Local energies of the compass ladder in a field

Each cell n ∈ ℤ has two spins ½, with Pauli matrices (Xₙ, Yₙ, Zₙ) and (X′ₙ, Y′ₙ, Z′ₙ), and

H = Σₙ [−ZₙZₙ₊₁ − Z′ₙZ′ₙ₊₁ − XₙX′ₙ − 1.5 (Xₙ + X′ₙ)].

Bound the ground-state energy per cell, e, by Barta's inequality with Jastrow functions.

Bounds are rounded outwards (lower ones down, upper ones and ⟨H⟩ up), but a fraction's decimal after ≈ is rounded to the nearest. Gaps come from the printed bounds.

No off-diagonal element in the z basis is positive. The ground state is then nonnegative, so for any ψ > 0, e is an average of the local energy Hψ/ψ per cell over configurations, and at least its minimum. A pattern lists the sites in the order 1, 1′, 2, … and repeats.

For ψ = 1 the local energy is −6 on ↑↑, −4 on ↑↑↑↓, −2 on ↑↑↓↓ and −14/3 on ↑↑↑↑↑↓, and a search of all patterns finds nothing lower than −6.

For ψ = Πₙ u^((1/2) (ZₙZₙ₊₁ + Z′ₙZ′ₙ₊₁)), lowering Zₙ and lowering Z′ₙ multiplies ψ by u^(−Zₙ₋₁ − Z′ₙ₋₁ − Zₙ₊₁ − Z′ₙ₊₁); lowering Zₙ and raising Z′ₙ, by u^(−Zₙ₋₁ + Z′ₙ₋₁ − Zₙ₊₁ + Z′ₙ₊₁); lowering Zₙ, by u^(−Zₙ₋₁ − Zₙ₊₁); lowering Z′ₙ, by u^(−Z′ₙ₋₁ − Z′ₙ₊₁) (with the values before the move).

pattern | local energy | at u = 6/5
↑↑ | −2 − u⁻⁴ − 3u⁻² | −4.5656
↑↑↑↓ | −1 − 1.5(u⁻² + u²) | −4.2017
↑↑↓↓ | 2 − 3u² − u⁴ | −4.3936
↑↑↑↑↑↓ | −2 − (13/6)u⁻² − 0.5u² | −4.2246

Each piece of the local energy depends on at most six consecutive spins, so a configuration is a path through overlapping words, and the lowest is a cycle. The table shows a few, including the lowest from a search of them all, the pattern ↑↑, so e ≥ −5917/1296 ≈ −4.5656.

A matrix-product state of bond dimension 32 gives e ≤ −4.2046. Each row below optimizes one factor for every product of z components of its type and of even degree. Distances count places in the order above. The factors printed above were simplified, so a row of the same type can do better. A gap is the distance to −4.2046 as a fraction of |e| ≈ 4.2046.

products | factors | e ≥ | gap | some lowest patterns | ⟨H⟩ in ψ | time
pairs, distance ≤ 1 | 2 | −6 | 43% | ↑↑, ↑↓, ↓↑ | −3.99999 | 0.01 s
pairs, distance ≤ 2 | 4 | −4.521 | 7.5% | ↑↑, ↑↓, ↓↑ | −4.2004 | 0.02 s
pairs, distance ≤ 3 | 6 | −4.521 | 7.5% | ↑↑, ↑↓, ↓↑ | −4.2004 | 0.01 s
pairs, distance ≤ 4 | 8 | −4.352 | 3.5% | ↑↑, ↑↓, ↓↑ | −4.2021 | 0.06 s
pairs, distance ≤ 5 | 10 | −4.352 | 3.5% | ↑↑, ↑↓, ↓↑ | −4.2021 | 0.1 s
pairs, distance ≤ 6 | 12 | −4.317 | 2.7% | ↑↑, ↑↓, ↓↑ | not computed | 0.6 s
degree ≤ 4, distance ≤ 3 | 8 | −4.393 | 4.5% | ↑↑, ↑↓, ↓↑ | −4.2008 | 0.03 s
degree ≤ 4, distance ≤ 4 | 16 | −4.256 | 1.2% | ↑↑, ↑↓, ↓↑ | −4.20432 | 0.09 s

So local energies and that state give −4.256 ≤ e ≤ −4.2046. The lower bound comes from the optimized factors of the row “degree ≤ 4, distance ≤ 4”, by a separate certificate that is not printed. For comparison, locally translation-invariant density matrices on seven spins give e ≥ −4.229 (0.3 s), a gap of 0.0244, which is 2.1 times narrower than the 0.0514 of local energies. Altogether, with those density matrices, −4.229 ≤ e ≤ −4.2046.